The curvature of the energy in N for atoms coupled to cavities on the complete bipartite graph of 3 + 4 sites

The bonds ⟨ij⟩ are 1–4, 1–5, 1–6, 1–7, 2–4, 2–5, 2–6, 2–7, 3–4, 3–5, 3–6, 3–7. N bosonic excitations hop by −Σ t(bᵢ†bⱼ + bⱼ†bᵢ). On sites 4, 5, 6 and 7 a two-level atom holds at most one, at energy δ, and elsewhere a cavity holds any number, at energy 0. With E(N) the lowest eigenvalue, is G = E(N + 1) + E(N − 1) − 2E(N) positive?
  (a) N = 2; t = 1; δ = −2
  (b) N = 2; t = 1; δ = −6

Bounds are rounded outwards (lower ones down, upper ones up). Percentages come from the rounded numbers as printed.

(a) Take N = 1. Use the symmetric wavefunction ψ of the N positions, labelled by the sites' occupations. A hop from a site with n bosons then carries a factor n. No off-diagonal element is positive, so by Perron–Frobenius some ground state is nonnegative and has every symmetry. Up to the site permutations (4 5 6 7), (1 2), (1 3) and (4 5), the amplitudes (with their weights) are ψ₁ on 1000000 (3), ψ₂ on 0001000 (4). The weight w counts the configurations that share an amplitude, times N!/Π nᵢ!. H is symmetric for the squared norm Σ wψ², and ⟨H⟩ = Σ wψ(Hψ)/Σ wψ². On the amplitudes, H acts as
  (Hψ)₁ = −4ψ₂
  (Hψ)₂ = −3ψ₁ − 2ψ₂
For any positive ψ, the lowest level is a weighted average of the entry-by-entry ratios Hψ/ψ, as the overlap of ψ with that nonnegative ground state shows. So the least ratio is a lower bound (Barta), while ⟨H⟩ is an upper bound. ψ = (33, 38) gives Hψ = (−152, −175), with ratios of about −4.61, −4.61. The least gives E(1) ≥ −152/33 ≥ −4.6061, and ⟨H⟩ = (−15048 − 26600)/(3267 + 5776) ≤ −4.6055.

Take N = 2. The amplitudes (with their weights) are ψ₁ on 2000000 (3), ψ₂ on 1100000 (6), ψ₃ on 1001000 (24), ψ₄ on 0001100 (12). Now
  (Hψ)₁ = −8ψ₃
  (Hψ)₂ = −8ψ₃
  (Hψ)₃ = −ψ₁ − 2ψ₂ − 2ψ₃ − 3ψ₄
  (Hψ)₄ = −6ψ₃ − 4ψ₄
ψ = (13, 13, 14, 18) gives Hψ = (−112, −112, −121, −156), with ratios of about −8.62, −8.62, −8.64, −8.67. The least gives E(2) ≥ −26/3 ≥ −8.6667, and ⟨H⟩ = (−4368 − 8736 − 40656 − 33696)/(507 + 1014 + 4704 + 3888) ≤ −8.6478.

Take N = 3. The amplitudes (with their weights) are ψ₁ on 3000000 (3), ψ₂ on 2100000 (18), ψ₃ on 2001000 (36), ψ₄ on 1110000 (6), ψ₅ on 1101000 (72), ψ₆ on 1001100 (108), ψ₇ on 0001110 (24). Now
  (Hψ)₁ = −12ψ₃
  (Hψ)₂ = −4ψ₃ − 8ψ₅
  (Hψ)₃ = −ψ₁ − 2ψ₂ − 2ψ₃ − 6ψ₆
  (Hψ)₄ = −12ψ₅
  (Hψ)₅ = −2ψ₂ − ψ₄ − 2ψ₅ − 6ψ₆
  (Hψ)₆ = −2ψ₃ − 4ψ₅ − 4ψ₆ − 2ψ₇
  (Hψ)₇ = −9ψ₆ − 6ψ₇
ψ = (23, 23, 23, 23, 23, 27, 40) gives Hψ = (−276, −276, −277, −276, −277, −326, −483), with ratios of about −12, −12, −12.04, −12, −12.04, −12.07, −12.075. The least gives E(3) ≥ −12.075, and ⟨H⟩ = (−19044 − 114264 − 229356 − 38088 − 458712 − 950616 − 463680)/(1587 + 9522 + 19044 + 3174 + 38088 + 78732 + 38400) ≤ −12.0593.

Hence G ≥ −12.075 − 4.6061 − 2·(−8.6478) = 0.6145 and G ≤ −12.0593 − 4.6055 − 2·(−8.6667) = 0.6686, a range of 8.6% of the uncertified numerical value 0.631. So G > 0, and at any chemical potential μ strictly between −4.0417 and −3.4272, E − μN is lower at N = 2 than at 1 or 3.

(b) Take N = 1. Up to the site permutations (4 5 6 7), (1 2), (1 3) and (4 5), the amplitudes (with their weights) are ψ₁ on 1000000 (3), ψ₂ on 0001000 (4). Now
  (Hψ)₁ = −4ψ₂
  (Hψ)₂ = −3ψ₁ − 6ψ₂
ψ = (19, 36) gives Hψ = (−144, −273), with ratios of about −7.58, −7.58. The least gives E(1) ≥ −91/12 ≥ −7.5834, and ⟨H⟩ = (−8208 − 39312)/(1083 + 5184) ≤ −7.5825.

Take N = 2. The amplitudes (with their weights) are ψ₁ on 2000000 (3), ψ₂ on 1100000 (6), ψ₃ on 1001000 (24), ψ₄ on 0001100 (12). Now
  (Hψ)₁ = −8ψ₃
  (Hψ)₂ = −8ψ₃
  (Hψ)₃ = −ψ₁ − 2ψ₂ − 6ψ₃ − 3ψ₄
  (Hψ)₄ = −6ψ₃ − 12ψ₄
ψ = (4, 4, 7, 16) gives Hψ = (−56, −56, −102, −234), with ratios of about −14, −14, −14.57, −14.625. The least gives E(2) ≥ −117/8 = −14.625, and ⟨H⟩ = (−672 − 1344 − 17136 − 44928)/(48 + 96 + 1176 + 3072) = −890/61 ≤ −14.5901.

Take N = 3. The amplitudes (with their weights) are ψ₁ on 3000000 (3), ψ₂ on 2100000 (18), ψ₃ on 2001000 (36), ψ₄ on 1110000 (6), ψ₅ on 1101000 (72), ψ₆ on 1001100 (108), ψ₇ on 0001110 (24). Now
  (Hψ)₁ = −12ψ₃
  (Hψ)₂ = −4ψ₃ − 8ψ₅
  (Hψ)₃ = −ψ₁ − 2ψ₂ − 6ψ₃ − 6ψ₆
  (Hψ)₄ = −12ψ₅
  (Hψ)₅ = −2ψ₂ − ψ₄ − 6ψ₅ − 6ψ₆
  (Hψ)₆ = −2ψ₃ − 4ψ₅ − 12ψ₆ − 2ψ₇
  (Hψ)₇ = −9ψ₆ − 18ψ₇
ψ = (1, 1, 1, 1, 1, 2, 6) gives Hψ = (−12, −12, −21, −12, −21, −42, −126), with ratios −12, −12, −21, −12, −21, −21, −21. The least gives E(3) ≥ −21, and ⟨H⟩ = (−36 − 216 − 756 − 72 − 1512 − 9072 − 18144)/(3 + 18 + 36 + 6 + 72 + 432 + 864) = −1104/53 ≤ −20.8301.

Hence G ≥ −21 − 7.5834 − 2·(−14.5901) = 0.5968 and G ≤ −20.8301 − 7.5825 − 2·(−14.625) = 0.8374, a range of 35% of the numerical value 0.688. So G > 0, and at any chemical potential μ strictly between −7.0067 and −6.4099, E − μN is lower at N = 2 than at 1 or 3.